Second-order bounds on the spin population of Li in quartet LiC

LiC has a bond of 1.88 Å, with z pointing from Li to C. Ĥ is the Coulomb Hamiltonian of 5 electrons (4 more are frozen) in 8 orbitals: 3σ² 4σ¹ 1π² of Hartree–Fock (ROHF) in cc-pVTZ, and the 4 virtual combinations closest to the ANO-RCC-MB space. Its rounded integrals define a finite-basis problem, not the continuum one. Energies are in Eh, with totals counted from E(ROHF) = −45.194 Eh. The spin-averaged Fock levels are 3σ −0.608 (81% on C), 4σ −0.056 (98% on C), 1π −0.039 (90% on C), 5σ 0.015 (99% on Li), 2π 0.126 (90% on Li) and 6σ 0.244 (80% on Li). Percentages are uncertified weights of orbitals on atoms and, below, of vectors in excitations i → a of the ROHF determinant (only the largest are listed).

ψ is the lowest of 144 ⁴A₂ states (in C₂v), and A is the spin population of Li, n↑ − n↓ on that atom for the largest S_z. Operators are projected on these states. Atomic orbitals are the valence ANO-RCC-MB functions, projected on the active orbitals and Löwdin-orthogonalized. Enclose ⟨A⟩ in ψ with a width quadratic in the error of the trial states φ: Ritz vectors in the Hartree–Fock determinant's Krylov spaces. A sharp floor under the second level may be used. Bounds are rounded outwards. Widths are taken from the printed bounds; other table entries, intermediate steps and diagnostics use unrounded values.

As exceptions, shares of the width and ratios quoted in the text come from the printed numbers. The bound s on the sine of φ's angle to ψ is rounded up.

The one-electron matrix of n↑ has the rounded eigenvalues 0 (×4), 1 (×4). Filling the unrounded ones from either end with 4 up spins and 1 down spin gives A₋ = −1 ≤ A ≤ A₊ = 4. The second ⁴A₂ level (84% 4σ → 5σ), rounded down, is β = 0.122. A verified Cholesky factorization of Ĥ − β plus a rank-one term proves that only ψ lies below it (this step needs the whole matrix, and is not timed below). Let E and a be the means in φ, r = (Ĥ − E)φ, σ = ‖r‖ and f = (A − a)φ. By Temple and Eckart, the sine of φ's angle to ψ is at most s = σ/√(σ² + (β − E)²).

For x ⊥ φ, subtracting [Ĥ, |x⟩⟨φ| − |φ⟩⟨x|] from A leaves ⟨A⟩ unchanged since ψ is an eigenstate (the hypervirial theorem). In φ, the mean becomes a′ = a − 2⟨r, x⟩ and the spread ρ = ‖f − Kx‖, where K is Ĥ − E projected off φ. Splitting ψ along and across φ then puts ⟨A⟩ between a′ ∓ 2sρ + s²(A∓ − a′ ∓ 2σ‖x‖), and solving Kx ≈ f removes the term linear in s.

Krylov 8 has E = −0.0135 and σ = 0.004185, so s = 0.004185/√(0.004185² + 0.1355²) ≈ 0.0309. It has a = 0.23033, ‖f‖ = 0.6476 and ⟨r, f⟩ = −0.000421. On f, K has mean 0.35216 and root mean square 0.43150, so the best multiple is x = (0.35216/0.43150²) f = 1.89 f, with ρ = 0.6476×√(1 − (0.35216/0.43150)²) ≈ 0.374. With x minimizing ρ among m vectors f, Kf, …:
m | ms | ρ | ‖x‖ | a′ | 2sρ | lower | upper
0 | – | 0.648 | 0 | 0.23033 | 0.0400 | 0.189 | 0.274
1 | 0.3 | 0.374 | 1.22 | 0.23192 | 0.0231 | 0.207 | 0.259
2 | 1 | 0.176 | 2.32 | 0.23387 | 0.0108 | 0.221 | 0.249
4 | 2 | 0.0776 | 2.67 | 0.23427 | 0.00479 | 0.228 | 0.243
8 | 3 | 0.0158 | 2.81 | 0.23452 | 0.000977 | 0.2323 | 0.2392
16 | 4 | 0.000350 | 2.82 | 0.23467 | 2.16×10⁻⁵ | 0.2334 | 0.2384

At m = 16 the bounds are 0.23467 − 2.16×10⁻⁵ − 0.000953×(1.235 + 0.024) and 0.23467 + 2.16×10⁻⁵ + 0.000953×(3.765 + 0.024). The two terms in ρ are then 0.86% of the width, against 94% at m = 0. The last x is 64% 1π → 2π, 14% 3σ → 6σ and 9.3% 4σ → 5σ, and its largest contributions to a′ − a are 0.0017 (3σ → 6σ), 0.0013 (4σ → 5σ) and 0.00074 (1π → 2π).

Diagonalization gives 0.23470, from which these errors are counted. Each row uses the first m within 15% of its best width, and the last column divides its width by 0.0194, the distance from ROHF's 0.2153 to the uncertified true 0.2347 (A₋ or A₊ marks a bound no better than that):
φ | dimension | σ | s | error of a | of the last a′ | width at m = 0 | m used | lower | upper | relative width
ROHF | 1 | 0.101 | 0.638 | −0.019 | −0.0065 | 3.6 | 4 | −0.7 | 2.1 | 140
Krylov 2 | 2 | 0.0451 | 0.322 | −0.035 | −0.0028 | 1.4 | 8 | 0.06 | 0.66 | 31
Krylov 4 | 4 | 0.0174 | 0.128 | −0.033 | −0.00077 | 0.41 | 8 | 0.207 | 0.301 | 4.8
Krylov 6 | 6 | 0.00789 | 0.0582 | −0.022 | −0.00027 | 0.18 | 16 | 0.230 | 0.248 | 0.93
Krylov 8 | 8 | 0.00419 | 0.0309 | −0.0044 | −3.0×10⁻⁵ | 0.085 | 16 | 0.2334 | 0.2384 | 0.26
Krylov 12 | 12 | 0.000782 | 0.00578 | 7.8×10⁻⁶ | −3.4×10⁻⁶ | 0.016 | 16 | 0.23465 | 0.23483 | 0.0093

From Krylov 2 to Krylov 12, s falls 56-fold, the plain width 88-fold and the corrected one 3300-fold. The ROHF value, 0.215301, is first excluded by Krylov 6, and Krylov 12 proves that correlation in this space raises ⟨A⟩ by 0.01934 to 0.01953. ⟨A⟩ is positive, as Krylov 2 is the first to prove. Of the uncertified shift, 0.0194, changes of spin occupation (chiefly 3σ +0.009, 4σ −0.008, 1π −0.021, 5σ +0.002 and 2π +0.019) supply 0.0176. The other 0.0018 is off-diagonal, A_pq times the spin density matrix, with its largest terms from 3σ–6σ (2×0.386×(−0.0502) ≈ −0.039) and 1π–2π (4×0.295×0.0305 ≈ 0.036).

Changing Li–C from 1.88 Å, with new orbitals, Krylov 12 gives:
Li–C | ROHF | range | s | m | ρ | a′ | lower | upper
1.60 Å | 0.241 | [−1, 4] | 0.0044 | 16 | 0.00018 | 0.243632 | 0.243606 | 0.243705
2.20 Å | 0.209 | [−1, 4] | 0.0100 | 16 | 0.00065 | 0.25186 | 0.25172 | 0.25225
2.50 Å | 0.227 | [−1, 4] | 0.020 | 16 | 0.0017 | 0.2967 | 0.2961 | 0.2982
3.00 Å | 0.364 | [−1, 4] | 0.046 | 16 | 0.0061 | 0.461 | 0.457 | 0.470

So ⟨A⟩ is lower at 1.88 Å than at any other value shown.